The magnetization curve of a spin-½ Heisenberg strip with four sites, one triangle and one square per cell

Each cell n ∈ ℤ has spins aₙ, bₙ, cₙ and dₙ of length ½ (ħ = 1), and

H = H₀ − h Sᶻ_total, with H₀ = Σₙ [aₙ·bₙ + aₙ·cₙ + bₙ·cₙ + cₙ·dₙ + cₙ·cₙ₊₁ + dₙ·dₙ₊₁].

Bound M, the ground state's Sᶻ per cell, for h ≥ 0.

Bounds on energies, M and h are rounded outwards (lower ones down, upper ones up). Widths come from the printed bounds.

Let e(h) be the ground-state energy per cell. At h = 1.2, the translates of

K = a₂·b₂ + a₂·c₂ + b₂·c₂ − 0.25 c₁·d₁ + 1.25 c₂·d₂ + c₁·c₂ + d₁·d₂ − 1.2 aᶻ₂ − 1.2 bᶻ₂ − 1.2 cᶻ₂ − 0.5 dᶻ₁ − 0.7 dᶻ₂

add up to H. The lowest sectors of K begin at −1.652 for total Sᶻ = −1 (15 states), −2.644 for 0 (20), −2.7151 for 1 (15) and −2.569 for 2 (6). So e(1.2) ≥ −2.716.

Below, L ≤ e comes in the same way from clusters of up to ten spins, with the best added operator that cancels between translates. These are separate certificates, which are not printed, and L(1.2) = −2.388 improves on the bound from K. A matrix-product state with ⟨H₀⟩ ≤ ε and magnetization m (both rounded safely) gives e ≤ U = ε − hm, rounded up. Reversing all spins shows that M ≥ 0 for h > 0. A ground state at h is a trial state at h′, so (h′ − h)M ≤ U(h) − L(h′), and the best h′ on each side gives the last column. A cluster certificate proves M = 2 for h > 3.837.

h | ε | m | U | L | proved M
0 | −1.9057 | 0 | −1.9057 | −2.00001 | within ±0.18
0.3 | −1.9057 | 0 | −1.9057 | −2.00001 | 0 to 0.35
0.6 | −1.6602 | 0.5 | −1.9602 | −2.009 | 0 to 0.64
0.9 | −1.6602 | 0.5 | −2.1102 | −2.15 | 0.33 to 0.93
1.2 | −1.1246 | 1 | −2.3246 | −2.388 | 0.58 to 1.23
1.5 | −0.9663 | 1.1138 | −2.637 | −2.701 | 0.83 to 1.35
1.8 | −0.77 | 1.233 | −2.9894 | −3.06 | 1.00 to 1.44
2.1 | −0.5568 | 1.3424 | −3.3758 | −3.448 | 1.12 to 1.53
2.4 | −0.3248 | 1.4456 | −3.7942 | −3.848 | 1.22 to 1.65
2.7 | −0.0949 | 1.5359 | −4.2418 | −4.293 | 1.32 to 1.71
3 | 0.1295 | 1.6147 | −4.7146 | −4.783 | 1.44 to 1.77
3.3 | 0.3794 | 1.694 | −5.2108 | −5.282 | 1.52 to 1.82
3.6 | 0.7246 | 1.7937 | −5.7327 | −5.78 | 1.59 to 1.90
3.9 | 1.5 | 2 | −6.3 | −6.3 | 2

The trial states stay at m ≈ 0 from h = 0 to 0.3, but with U − L up to 0.09431 there, M is held only loosely. The trial state at h = 0 has, averaged over n, ⟨aₙ·bₙ⟩ = −0.750, ⟨aₙ·cₙ⟩ = 0.000, ⟨bₙ·cₙ⟩ = 0.000, ⟨cₙ·dₙ⟩ = −0.457, ⟨cₙ·cₙ₊₁⟩ = −0.349 and ⟨dₙ·dₙ₊₁⟩ = −0.349.

The trial states stay at m ≈ 1/2 (1/4 of saturation) from h = 0.6 to 0.9, but with U − L up to 0.0488 there, M is held only loosely. The trial state at h = 0.6 has, averaged over n, ⟨aᶻₙ⟩ = 0.224, ⟨bᶻₙ⟩ = 0.224, ⟨cᶻₙ⟩ = 0.024, ⟨dᶻₙ⟩ = 0.027, ⟨aₙ·bₙ⟩ = −0.250, ⟨aₙ·cₙ⟩ = −0.189, ⟨bₙ·cₙ⟩ = −0.189, ⟨cₙ·dₙ⟩ = −0.368, ⟨cₙ·cₙ₊₁⟩ = −0.297 and ⟨dₙ·dₙ₊₁⟩ = −0.367.

At h = 0.9, the rows 0.6 and 1.2 give (−2.009 + 2.1102)/0.3 ≤ M ≤ (−2.1102 + 2.388)/0.3. That interval depends on the cluster (a run of sites in the order a₁, b₁, c₁, d₁, a₂, …) as follows. The row c₁…d₂ beats the −2.716 of K on the same cluster, because K has only simple weights and no other added operator.

best of up to three clusters of each length, by the sum of both L | L(0.6) | L(1.2) | M(0.9) | width, as a part of saturation | time
c₁…d₂ | −2.369 | −2.713 | 0 to 2 | 100% | 0.1 s
b₁…d₂ | −2.368 | −2.698 | 0 to 1.96 | 98% | 0.2 s
a₁…d₂ | −2.367 | −2.675 | 0 to 1.89 | 95% | 0.3 s
c₁…c₃ | −2.156 | −2.481 | 0 to 1.24 | 62% | 2 s
first table (up to 10 spins) | −2.009 | −2.388 | 0.33 to 0.93 | 30% | 8 s

The rounded table can't prove an exactly flat plateau, but it limits how wide one can be. A state of magnetization M has ⟨H₀⟩ ≥ L + hM for every row of the first table. To be a ground state it must lie at or below every trial energy, which is possible only between the fields listed here for chosen values of M.

M | ⟨H₀⟩ ≥ | lowest h | highest h
0 | −2.00001 | 0 | (−1.6602 + 2.00001)/0.5 ≤ 0.68
1/2 | −1.7 | (−1.7 + 1.9057)/0.5 ≥ 0.41 | (−1.1246 + 1.7)/(1 − 0.5) ≤ 1.16
1 | −1.188 | (−1.188 + 1.6602)/(1 − 0.5) ≥ 0.94 | (−0.77 + 1.188)/(1.233 − 1) ≤ 1.80